Density-matrix conditions for an acyclic C₁₂H₁₄ cation in the Hubbard model

The neutral parent is C₁₂H₁₄, with the SMILES [CH2]C([CH2])=C(C(=C)C=C)C(=C)C=C. Its 12 carbons, numbered in that order, have one π orbital each, and the 11 bonds are 1–2–3, 4–5–6, 7–8, 9–10, 11–12, 2–4, 4–9, 5–7 and 9–11. The Hamiltonian is H = −t Σ hᵢⱼ + U Σ nᵢ↑nᵢ↓, where hᵢⱼ = Σσ (c†ᵢσ cⱼσ + h.c.) hops along a bond. Here t = 1 and U = 3, so energies are in units of t.

We bound E₀, the lowest energy of this finite lattice model with 11 π electrons and any spin, by minimizing ⟨H⟩ under conditions that every two-electron density matrix obeys. The dual solutions are verified in interval arithmetic.

Bounds are rounded outwards (lower ones down, upper ones up). Gaps, gains and their percentages come from the printed numbers.

The Hückel levels are ±2.272, ±1.618, ±1.492, ±0.780, ±0.618 and 0 (twice), so 11 free electrons leave an open shell, with one in the two orbitals at 0. The best determinant found gives E₀ ≤ −7.125 and a Lanczos vector of spin 1/2 over 731,808 determinants gives E₀ ≤ −8.394, a correlation energy of 1.269.

Averaged over spin rotations and the four permutations of the atoms that preserve H, the one- and two-electron density matrices have 2085 distinct entries, which fix ⟨H⟩ and are tied by ⟨Σnᵢ⟩ = 11 and ⟨c†c(Σnᵢ − 11)⟩ = 0. Condition D asks for ⟨A†A⟩ ≥ 0 for every combination A of products cc, which gives blocks of 78 singlet and 66 triplet pairs. Alone, it lets all 55 electron pairs take the ground state of two electrons with the one-body terms divided by 10. That energy is at least −0.4038 for a singlet and −0.3891 for a triplet, so E₀ ≥ 55×(−0.4038) = −22.2090. This puts 9.28 electrons in one orbital.

Q does the same for c†c†, and G for c†c less a constant, with 144 charge and 144 spin operators. T1 and T2 ask for ⟨A†A + AA†⟩ ≥ 0 with A made of ccc or of c†cc, in which three-electron terms cancel. Here their terms lie on at most two atoms or on one of the 14 connected triples. Symmetry splits the blocks further.

conditions | largest block | seconds | E₀ ≥ | gap/correlation energy
DQ | 39 | 7.5 | −10.916 | 199%
DG | 66 | 18 | −8.899 | 40%
DQG | 66 | 19 | −8.795 | 32%
DQG + T1 | 73 | 23 | −8.682 | 23%
DQG + T2 terms within a bond | 66 | 19 | −8.795 | 32%
DQG + T2 terms on any two atoms | 184 | 27 | −8.683 | 23%
DQG + T1 + T2 | 226 | 46 | −8.573 | 14%

The optima found violate the missing conditions by these lowest eigenvalues, for A with a unit vector of coefficients over distinct products of spin orbitals.

optimum | Q (singlet, triplet) | G (charge, spin) | T1 (spin ½, 3/2) | T2 (spin ½, 3/2)
D | −4.1, −4.1 | −12, −42 | −3.6, −2.9 | −24, −24
DQ | imposed | −0.50, −0.51 | −0.095, −0.047 | −0.59, −0.51
DG | −0.078, −0.0061 | imposed | −0.042, −0.022 | −0.055, −0.024
DQG | imposed | imposed | −0.026, −0.013 | −0.028, −0.017
DQG + T1 | imposed | imposed | imposed | −0.019, −0.015

A most violated T2 operator at the DQG optimum has 3%, 78% and 19% of its weight on one, two and three atoms. Of the 0.222 that T1 and T2 gain together, T1 alone brings 51% and T2 within bonds 0%. Taking one block out of DQG lowers its unrounded bound by 0.296 for G's spin block, 0.257 for D's singlets, 0.102 for Q's singlets, 0.067 for G's charge block and 0.006 for D's triplets, and by under 0.001 for Q's triplets. Some of the uncertified optimal moments compare with the symmetry-averaged trial state's as follows.

moment | DQ | DQG | all five | trial state
⟨n₁⟩ | 0.895 | 0.908 | 0.919 | 0.940
⟨n₂⟩ | 0.910 | 0.913 | 0.919 | 0.929
⟨n₄⟩ | 0.844 | 0.843 | 0.818 | 0.756
⟨n₅⟩ | 0.913 | 0.908 | 0.905 | 0.901
⟨n₆⟩ | 0.885 | 0.899 | 0.884 | 0.869
⟨n₁↑n₁↓⟩ | 0.014 | 0.039 | 0.048 | 0.057
⟨n₂↑n₂↓⟩ | 0.041 | 0.108 | 0.124 | 0.133
⟨n₄↑n₄↓⟩ | 0.017 | 0.071 | 0.084 | 0.083
⟨n₅↑n₅↓⟩ | 0.038 | 0.103 | 0.119 | 0.124
⟨n₆↑n₆↓⟩ | 0.020 | 0.046 | 0.053 | 0.059
⟨h₁₂⟩ | 1.127 | 1.053 | 1.050 | 1.053
⟨h₂₄⟩ | 0.769 | 0.846 | 0.885 | 0.852
⟨h₄₅⟩ | 0.885 | 0.894 | 0.920 | 0.903
⟨h₅₆⟩ | 1.325 | 1.172 | 1.218 | 1.274
⟨h₅₇⟩ | 0.692 | 0.809 | 0.778 | 0.726
⟨S₁·S₂⟩ | −0.665 | −0.285 | −0.261 | −0.258
⟨S₂·S₄⟩ | −0.261 | −0.135 | −0.137 | −0.105
⟨S₄·S₅⟩ | −0.348 | −0.147 | −0.141 | −0.112
⟨S₅·S₆⟩ | −0.824 | −0.337 | −0.326 | −0.334
natural occupation 5 | 1.835 | 1.590 | 1.618 | 1.718
natural occupation 6 | 0.799 | 0.847 | 0.903 | 1.000
natural occupation 7 | 0.280 | 0.486 | 0.394 | 0.261

As U varies, the first three rungs give these lower bounds.

U | best determinant | trial spin | E₀ ≤ | DQ | DG | DQG | last gap/correlation energy
−4 | −25.942 | 1/2 | −27.412 | −220.865 | −28.726 | −28.626 | 83%
1 | −11.149 | 1/2 | −11.383 | −12.126 | −11.462 | −11.444 | 26%
2 | −8.848 | 1/2 | −9.687 | −11.394 | −9.948 | −9.896 | 25%
4 | −5.942 | 1/2 | −7.412 | −10.578 | −8.172 | −8.015 | 41%
8 | −3.752 | 1/2 | −5.263 | −9.846 | −6.809 | −6.485 | 81%
16 | −2.732 | 1/2 | −3.842 | −9.315 | −6.126 | −5.616 | 160%